Weighted clusters for a compass–Heisenberg-type model on a bond-depleted checkerboard lattice, K = (1, 1), J = −0.1

Spins 1/2 with Pauli matrices σ = (X, Y, Z) sit on an infinite checkerboard lattice with 1/3 of its bonds removed. Its 2D cell has two sites (A1, A2), and A1(0,1) is A1 shifted by (0,1) cells. Each cell's four bonds form two symmetry classes:
class 1, K₁ = 1: x-bonds A1–A1(0,1), A2–A2(1,0) (making chains)
class 2, K₂ = 1: y-bond A1–A2(1,−1); z-bond A1–A2 (making chains)
H = Σ K σᵞᵢσᵞⱼ + J Σ σᵢ·σⱼ counts each bond once, with J = −0.1. Here γ is the bond's own axis. Bound the ground-state energy per site, e.

Bounds are rounded outwards (lower ones down, upper ones up). Unless stated otherwise, gaps and percentages come from the printed numbers.

Let k₁, k₂ be the means of ⟨σᵞσᵞ⟩ over each class and c₁, c₂ those of ⟨σ·σ⟩ over each class. Then e = k₁ + k₂ − 0.1 c₁ − 0.1 c₂. A symmetry that permutes the bonds' axes permutes X, Y and Z with them, by a rotation that includes time reversal if the permutation is odd. One bond is diagonal in Bell states, with levels −0.7, −1.1, 0.9, 0.9. Term by term, e ≥ −2 × 1.1 = −2.2000.

Any state bounds e from above. These repeat a unit along the given cell vectors, perhaps with commuting or disjoint gates on top, so that interval arithmetic can evaluate them on the infinite lattice.
optimized unit | repeated by | e ≤
four unentangled spins | (1,1) (1,−1) | −1 + 10⁻⁶
four spins with 8 commuting gates exp(−iθSᶻSᶻ), one a bond, in local axes | (1,1) (1,−1) | −1.1339
one 16-site cluster | (2,2) (2,−2) | −1.1031
one 8-site cluster joined by two 4-site gates | (2,−2) (1,1) | −1.1385

For Anderson's cluster bound, spread one cell's total couplings, 2 for k₁, 2 for k₂, −0.2 for c₁ and −0.2 for c₂, over the matching terms in a cluster, to make an operator W. Averaged over its symmetry copies, ⟨W⟩ = 2e in the ground state, so e ≥ λ/2 for its lowest eigenvalue λ. The weights can be tuned, and other terms added with weights that cancel over equivalent places, since neither changes that average. These are five of 36 clusters tried with tuned weights, each the best trade-off of bound and simplicity in its size range, except III, picked as a weaker contrast:
I, a class-1 bond with four of its six neighbours: A1, A1(0,1), A2, A2(1,0), A2(0,1), A2(1,−1)
II, a class-1 bond with its six neighbours: A1, A1(0,1), A2, A2(1,0), A2(0,1), A2(1,−1), A1(0,−1), A1(0,2)
III, a hexagon with two of its ten neighbours: A1, A2, A2(−1,0), A1(−1,0), A2(0,−1), A1(0,−1), A1(−1,1), A2(1,−1)
IV, A1 with its four neighbours and six further sites: A1, A2, A2(1,−1), A1(0,1), A1(0,−1), A2(1,0), A2(0,−1), A2(0,1), A2(1,−2), A1(0,2), A1(0,−2)
V, a square with its eight neighbours: A1, A2, A2(1,0), A1(0,1), A1(1,0), A2(0,1), A1(−1,1), A2(1,−1), A1(0,−1), A2(−1,0), A1(0,2), A2(2,0)

The table has certified lower bounds on e, with the number of free weights in brackets. The gap is from a row's best bound to the best trial state's energy, relative to that energy's magnitude, 1.1385.
cluster | sites | bonds by class | equal weights | tuned weights | added pair terms | added four-site terms | gap | seconds
I | 6 | 2+4 | −1.3510 | −1.2390 (4) | −1.2366 (10) | −1.2354 (13) | 8.5% | 0.1
II | 8 | 4+4 | −1.2442 | −1.1869 (6) | −1.1626 (21) | not run | 2.1% | 0.3
III | 8 | 4+6 | −1.2425 | −1.2377 (2) | −1.2199 (8) | −1.2197 (11) | 7.1% | 0.3
IV | 11 | 6+6 | −1.2335 | −1.1658 (8) | −1.1515 (49) | not run | 1.1% | 11
V | 12 | 6+6 | −1.2301 | −1.1723 (4) | −1.1521 (24) | not run | 1.2% | 3
On IV, tuned weights close 71% of the gap from −1.2335 and added pair terms 15%.

Number the sites of IV from 1 to 11. Each row's terms share its weight evenly.
for | terms | equal weight | mean in a ground state of that W | tuned weight
k₁ | 1–4, 1–5 | 2/3 | −0.701 | 1.8
k₁ | 2–6, 3–7 | 2/3 | −0.878 | −0.01
k₁ | 4–10, 5–11 | 2/3 | −0.808 | 0.21
k₂ | 1–2, 1–3 | 2/3 | −0.369 | 1.04
k₂ | 4–6, 5–7 | 2/3 | −0.329 | 0.48
k₂ | 4–8, 5–9 | 2/3 | −0.473 | 0.48
c₁ | 1–4, 1–5 | −1/15 | −0.597 | −0.11
c₁ | 2–6, 3–7 | −1/15 | 0.270 | −0.03
c₁ | 4–10, 5–11 | −1/15 | −0.405 | −0.06
c₂ | 1–2, 1–3 | −1/15 | 0.653 | −0.13
c₂ | 4–6, 5–7 | −1/15 | 0.579 | −0.04
c₂ | 4–8, 5–9 | −1/15 | 0.915 | −0.03
Equal weights let k₁ be −0.878 on 2–6 but −0.701 on the equivalent 1–4. Tuning gives these two terms the weights −0.0050 and 0.90, and both means become −0.797 in a mixture of the tuned W's lowest states. With these rounded weights, interval Cholesky factorization proves W ≥ −2.3316, so e ≥ −1.1658.

That optimum still tells apart operators that the lattice makes equivalent. Added terms equalize the sets (a), (b) and (c) in turn, each the best of up to four tried, using eight of the 41 further free weights.
set | added terms | mean just before its turn | weight
(a) | Y₁Y₆, Z₁Z₇ | −0.053 | −0.051
(a) | Y₁Y₇, Z₁Z₆ | −0.025 | 0.063
(a) | Y₂Y₄, Z₃Z₅ | −0.028 | 0.077
(a) | Y₃Y₅, Z₂Z₄ | −0.087 | −0.071
(a) | Y₈Y₁₀, Z₉Z₁₁ | −0.061 | 0.037
(a) | Y₉Y₁₁, Z₈Z₁₀ | −0.151 | −0.055
(b) | X₂X₁₀, X₃X₁₁ | 0.860 | 0.178
(b) | X₄X₇, X₅X₆ | 0.764 | −0.178
(c) | X₁X₈, X₁X₉ | −0.755 | 0.006
(c) | X₃X₄, X₂X₅ | −0.769 | 0.125
(c) | X₆X₁₀, X₇X₁₁ | −0.883 | −0.131
The twelve earlier weights are now 1.584, −0.043, 0.459, 0.808, 0.588, 0.604, −0.148, 0.006, −0.058, −0.132, −0.033, −0.035. With this rounding, W ≥ −2.3074, so e ≥ −1.1537, a gain of 0.0121. With unrounded weights, the three steps bring 39%, 24% and 37% of the gain. The table's −1.1515 comes from a separate certificate, with all 49 free weights tuned to seven decimals.

The best lower bound is the table's entry for IV with added pair terms, whose certificate isn't printed. So −1.1515 ≤ e ≤ −1.1385, which is 0.1385 to 0.1515 below the unentangled state's −1. Diagonalizing 16 sites with periods (2,2) (2,−2) gives an uncertified −1.1432.
uncertified mean | optimum of cluster IV | best trial state | difference × coefficient in e
k₁ | −0.8176 | −0.8606 | −0.0430
k₂ | −0.3104 | −0.2565 | 0.0539
c₁ | −0.6273 | −0.6966 | 0.0069
c₂ | 0.8611 | 0.9118 | −0.0051
The last column adds up to 0.0127, which differs from cluster IV's gap of 0.0130 owing to rounding.

Retuning cluster IV, without added terms, at other values of J gives these bounds, beside its uncertified means:
J | e ≥ | k₁ | k₂ | c₁ | c₂
−0.7 | −1.5179 | −0.60 | −0.30 | 0.19 | 0.69
−0.5 | −1.3616 | −0.67 | −0.35 | −0.02 | 0.70
−0.3 | −1.2449 | −0.74 | −0.36 | −0.24 | 0.73
0.1 | −1.3970 | −0.79 | −0.35 | −1.10 | −1.52
0.3 | −1.9370 | −0.72 | −0.39 | −1.25 | −1.51
0.7 | −3.0605 | −0.64 | −0.43 | −1.34 | −1.50
Used as a trial state at another J, the original ground state has energy e + (c₁ + c₂)(J + 0.1), which can't be below that row's bound. Since e ≤ −1.1385, J = 0.1 gives c₁ + c₂ ≥ (−1.3970 + 1.1385)/0.2 ≥ −1.293 and J = −0.3 gives c₁ + c₂ ≤ (−1.2449 + 1.1385)/(−0.2) ≤ 0.532.